Which solvable potential comes closest to the Lorentzian-screened Coulomb potential?

In the continuum in three dimensions, H = −½∇² + V(r) in atomic units, with V(r) = −1/(r(1 + 0.0005r²)). With n radial nodes, bound the levels (n = 0, ℓ = 1), (n = 1, ℓ = 0), (n = 0, ℓ = 2) and (n = 2, ℓ = 0) by pointwise comparison with solvable potentials. Errors, in brackets, are relative to the binding energy.

Bounds are rounded outwards (lower ones down, upper ones up). Errors and the gap come from the printed numbers.

Let U be V plus the centrifugal term. If U − W ≥ c everywhere, min–max puts each level above c plus W's level, and U − W ≤ c puts it below. Each c is proved in interval arithmetic, for rounded parameters. Only some of the forms tried are listed. On each side the last is the best, leaving aside any that barely improves on a simpler one or whose fitted range far exceeds the state's radius. Errors are measured from the middle of the node count's interval.

For n = 0, ℓ = 1, U = −1/(r(1 + 0.0005r²)) + 1/r², and a validated node count gives −0.1225635 < E < −0.1225634.
- The Coulomb form, W = ½[s(s − 1)/r² − b/r], has the level ½[−b²/(2n + 2s)²]. With s = 2 and b = 2: W = 1/r² − 1/r and U − W ≥ 0, tightest at r = 0 and ∞. Adding ½[−(2/4)²] ≈ −0.12500 gives E ≥ −0.1250 (2.0%).
- Kratzer, with s = 1.98 and b = 1.97: W = 0.9702/r² − 0.985/r and U − W ≥ −0.0002, tightest at r ≈ 3.1. Adding ½[−(1.97/3.96)²] ≈ −0.12374 gives E ≥ −0.1240 (1.2%).
- Coulomb, with s = 2 and b = 2: W = 1/r² − 1/r and U − W ≤ 0.01119, tightest at r ≈ 45. Adding ½[−(2/4)²] ≈ −0.12500 gives E ≤ −0.1138 (7.2%).
- Kratzer, with s = 2.06 and b = 2.13: W = 1.0918/r² − 1.065/r and U − W ≤ 0.01297, tightest at r ≈ 3.0. Adding ½[−(2.13/4.12)²] ≈ −0.13364 gives E ≤ −0.1206 (1.6%).
- The trigonometric Rosen–Morse form, W = ½[s(s − 1)α²/sin²(αr) − bα cot(αr)], has the level ½[−b²/(2n + 2s)² + α²(n + s)²] inside a wall at π/α. With α = 0.037, s = 2 and b = 2: W = 0.001369/sin²(0.037r) − 0.037 cot(0.037r) and U − W ≤ −0.0002549, tightest at r ≈ 7.0. Adding ½[0.074² − (2/4)²] ≈ −0.1222620 gives E ≤ −0.122516 (0.039%).
The gap is 1.2%. This is how far the two best curves lie from U:
r | 1.5 | 2.8 | 4.6 | 7.2 | 10
probability inside r | 2% | 16% | 50% | 85% | 97%
Kratzer, below | 0.00419 | 0.00004 | 0.00062 | 0.00220 | 0.00376
trigonometric Rosen–Morse, above | 0.00014 | 0.00009 | 0.00003 | 2×10⁻⁷ | 0.00006

For n = 1, ℓ = 0, U = −1/(r(1 + 0.0005r²)), and a validated node count gives −0.1220928 < E < −0.1220927.
- Coulomb, with s = 1 and b = 2: W = −1/r and U − W ≥ 0, tightest at r = 0 and ∞. Adding ½[−(2/4)²] ≈ −0.12500 gives E ≥ −0.1250 (2.4%).
- The Eckart form, W = ½[s(s − 1)α²/sinh²(αr) − bα coth(αr)], has the level ½[−b²/(2n + 2s)² − α²(n + s)²] if b > 2α(n + s)². With α = 0.0039, s = 1 and b = 2.01: W = −0.0039195 coth(0.0039r) and U − W ≥ 0.00317, tightest at r ≈ 3.2. Adding ½[−(2.01/4)² − 0.0078²] ≈ −0.12628 gives E ≥ −0.1232 (0.91%).
- Coulomb, with s = 1 and b = 2: W = −1/r and U − W ≤ 0.01119, tightest at r ≈ 45. Adding ½[−(2/4)²] ≈ −0.12500 gives E ≤ −0.1138 (6.8%).
- Kratzer, with s = 1.01 and b = 2.03: W = 0.00505/r² − 1.015/r and U − W ≤ 0.01152, tightest at r ≈ 0.68 and 43. Adding ½[−(2.03/4.02)²] ≈ −0.12750 gives E ≤ −0.1159 (5.1%).
- Trigonometric Rosen–Morse, with α = 0.038, s = 1 and b = 2: W = −0.038 cot(0.038r) and U − W ≤ 0.0000573, tightest at r ≈ 4.6. Adding ½[0.076² − (2/4)²] ≈ −0.1221120 gives E ≤ −0.122054 (0.032%).

For n = 0, ℓ = 2, U = −1/(r(1 + 0.0005r²)) + 3/r², and a validated node count gives −0.0507668 < E < −0.0507667.
- Kratzer, with s = 2.86 and b = 1.85: W = 2.6598/r² − 0.925/r and U − W ≥ −0.00036, tightest at r ≈ 7.0. Adding ½[−(1.85/5.72)²] ≈ −0.05230 gives E ≥ −0.0527 (3.8%).
- Eckart, with α = 0.0082, s = 3 and b = 2.07: W = 0.00020172/sinh²(0.0082r) − 0.008487 coth(0.0082r) and U − W ≥ 0.008483, tightest at r ≈ 8.6 and ∞. Adding ½[−(2.07/6)² − 0.0246²] ≈ −0.059815 gives E ≥ −0.05134 (1.1%).
- Coulomb, with s = 3 and b = 2: W = 3/r² − 1/r and U − W ≤ 0.01119, tightest at r ≈ 45. Adding ½[−(2/6)²] ≈ −0.05556 gives E ≤ −0.0443 (13%).
- Kratzer, with s = 3.15 and b = 2.27: W = 3.38625/r² − 1.135/r and U − W ≤ 0.014823, tightest at r ≈ 6.8. Adding ½[−(2.27/6.3)²] ≈ −0.064914 gives E ≤ −0.05009 (1.3%).
- Trigonometric Rosen–Morse, with α = 0.03, s = 3.01 and b = 2.03: W = 0.002722545/sin²(0.03r) − 0.03045 cot(0.03r) and U − W ≤ 0.0020655, tightest at r ≈ 14. Adding ½[0.0903² − (2.03/6.02)²] ≈ −0.0527780 gives E ≤ −0.050712 (0.11%).

For n = 2, ℓ = 0, U = −1/(r(1 + 0.0005r²)), and a validated node count gives −0.049626 < E < −0.049625.
- Coulomb, with s = 1 and b = 2: W = −1/r and U − W ≥ 0, tightest at r = 0 and ∞. Adding ½[−(2/6)²] ≈ −0.05556 gives E ≥ −0.0556 (12%).
- Eckart, with α = 0.008, s = 1 and b = 2.06: W = −0.00824 coth(0.008r) and U − W ≥ 0.0078, tightest at r ≈ 7.9. Adding ½[−(2.06/6)² − 0.024²] ≈ −0.05923 gives E ≥ −0.0515 (3.8%).
- Coulomb, with s = 1 and b = 2: W = −1/r and U − W ≤ 0.01119, tightest at r ≈ 45. Adding ½[−(2/6)²] ≈ −0.05556 gives E ≤ −0.0443 (11%).
- Kratzer, with s = 1.04 and b = 2.06: W = 0.0208/r² − 1.03/r and U − W ≤ 0.01187, tightest at r ≈ 1.4 and 42. Adding ½[−(2.06/6.08)²] ≈ −0.05740 gives E ≤ −0.0455 (8.3%).
- Trigonometric Rosen–Morse, with α = 0.033, s = 1 and b = 2: W = −0.033 cot(0.033r) and U − W ≤ 0.001221, tightest at r ≈ 14. Adding ½[0.099² − (2/6)²] ≈ −0.050655 gives E ≤ −0.04943 (0.39%).

By these comparisons, the step from (n = 0, ℓ = 1) up to (n = 1, ℓ = 0) is between −0.0007 and 0.0020, which leaves their order open.